Nine bosons on Haldane's sphere at 2l = 16 with V₀ and V₂ repulsion

N = 9 bosons share the 17 orbitals of one Landau level on a sphere, a finite shell with l = 8. That is the value 2l = 2 N − 2 of Laughlin's ν = 1/2 state. With n_m the number of pairs of angular momentum 2l − m (m even), and Haldane's pseudopotentials V_m as coefficients,
H = n₀ + n₂.
Bound the ground-state energy E.

Bounds are rounded outwards (lower ones down, upper ones up), and the certificate's constant down. Gaps come from the printed numbers, and the shares of the excess are rounded to sum to 100%.

The 9 numbers n_m ≥ 0 sum to 36. Spread evenly over the pair states they give 14.59, the mean energy of all 2,042,975 states. The occupations 20000000500000002 of the L_z orbitals give E ≤ 8.53. An unrestricted condensate (0.1 s) gives E ≤ 9.90. The best vector in 45,207 occupation states (3 s) gives E ≤ 5.68. Gaps to the best upper bound are given as shares of the 8.91 gained below that mean.

Minimizing ⟨H⟩ over mean n_m, under conditions that every state obeys, bounds E from below. The rank-k density multipole has the square G_k = 9 + 2 Σ R_k(m) n_m ≥ 0, where the 6j symbol in R_k(m) = 17(−1)^m{8 8 16−m; 8 8 k} makes it a polynomial in x = (16 − m)(17 − m)/144 − 1: R₁ = x, R₂ = (144 x² + x − 48)/95.
The G_k with k ≤ 1 leave the bound at the trivial 0.
With G₁ and G₂ alone, the minimum 1.27 has n₀ ≈ 1.27, n₄ ≈ 26.86 and n₁₆ ≈ 7.87, where R₂ ≈ 0.702, −0.494, 1.000 and G₁ = G₂ = 0. Dually, with rounded multipliers, every V_m ≥ 0.1642 + 0.5979 R₁ + 0.4336 R₂, and Σ R_k n_m ≥ −4.5, so E ≥ 36·0.1642 − 4.5·1.0315 ≥ 1.26.
With G₁, …, G₃ alone, the minimum 2.25 has n₀ ≈ 2.25, n₄ ≈ 23.62, n₁₀ ≈ 1.63 and n₁₂ ≈ 8.49, where R₃ ≈ 0.491, −0.145, 0.189, −0.294 and G₁ = G₂ = G₃ = 0. Dually, again with rounded multipliers, every V_m ≥ 0.1963 + 0.4723 R₁ + 0.4273 R₂ + 0.1709 R₃, so E ≥ 36·0.1963 − 4.5·1.0705 ≥ 2.24.
With G₁, …, G₆ alone, the minimum 2.29 has n₀ ≈ 2.30, n₄ ≈ 23.34, n₁₀ ≈ 4.88, n₁₂ ≈ 3.28 and n₁₆ ≈ 2.20, where R₆ ≈ 0.079, −0.214, −0.104, −0.423, 1.000 and G₁ = G₂ = G₃ = G₆ = 0.
With G₁, …, G₈ alone, the minimum 2.46 has n₀ ≈ 2.47, n₄ ≈ 21.20, n₆ ≈ 3.40, n₈ ≈ 1.27, n₁₂ ≈ 3.28 and n₁₄ ≈ 4.38, where R₇ ≈ 0.033, −0.311, 0.318, −0.156, 0.420, −0.054 and G₁ = G₂ = G₃ = G₆ = G₇ = 0.
Each row gives the bound, and the multipole that its minimum violates most, both from unrounded n_m.
conditions | E ≥ | gap | worst multipole | time
G_k, k ≤ 1 | 0.00 | 64% | G₂ = −23 | <1 ms
G_k, k ≤ 2 | 1.27 | 49% | G₇ = −23 | <1 ms
G_k, k ≤ 3 | 2.25 | 38% | G₆ = −8.3 | <1 ms
G_k, k ≤ 4 | 2.25 | 38% | G₆ = −8.3 | <1 ms
G_k, k ≤ 5 | 2.25 | 38% | G₆ = −8.3 | 1 ms
G_k, k ≤ 6 | 2.29 | 38% | G₇ = −9.1 | 1 ms
G_k, k ≤ 8 | 2.46 | 36% | all ≥ 0 | 2 ms

A rounded certificate for the full linear program subtracts
0.241 G₁ + 0.196 G₂ + 0.073 G₃ + 0.036 G₆ + 0.04 G₇
from H, leaving the constant −5.2740 and pair energies ≥ 0.2143. So E ≥ 36·0.2143 − 5.2740 ≥ 2.44. The best trial state's excess of 3.24 over that sits, by unrounded values, in n₂ (41%), G₂ (24%), G₃ (17%), G₆ (8%) and G₇ (7%), with the other 3% in smaller terms. The unrounded certificate, which isn't printed, proves the stronger 2.46.

In all, 2.46 ≤ E ≤ 5.68, with the lower bound from the unrounded certificate.

The mean n_m at each optimum, and the structure factor from all the unrounded n_m (uncertified):
m | x | spread evenly | linear program | best trial
0 | 0.89 | 7.76 | 2.47 | 3.64
2 | 0.46 | 6.82 | 0 | 2.04
4 | 0.08 | 5.88 | 21.20 | 12.71
6 | −0.24 | 4.94 | 3.40 | 7.42
8 | −0.50 | 4.00 | 1.27 | 2.45
10 | −0.71 | 3.06 | 0 | 1.84
12 | −0.86 | 2.12 | 3.28 | 2.68
14 | −0.96 | 1.18 | 4.38 | 1.98
16 | −1.00 | 0.24 | 0 | 1.24
G_k/9 for k = 1, …, 12, linear program: 0, 0, 0, 3.46, 1.64, 0, 0, 0.62, 2.55, 2.28, 2.36, 1.48.
Best trial: 0.00, 0.45, 0.84, 2.65, 1.04, 0.75, 0.63, 1.29, 1.34, 2.01, 1.74, 2.01.

With the same H and other fluxes:
2l | E ≥ | E ≤
14 | 3.64 | 6.94
15 | 3.04 | 6.45
16 | 2.46 | 5.68
17 | 1.98 | 5.17
The cusp E(15) + E(17) − 2E(16) lies between −6.34 and 6.70, which leaves its sign open.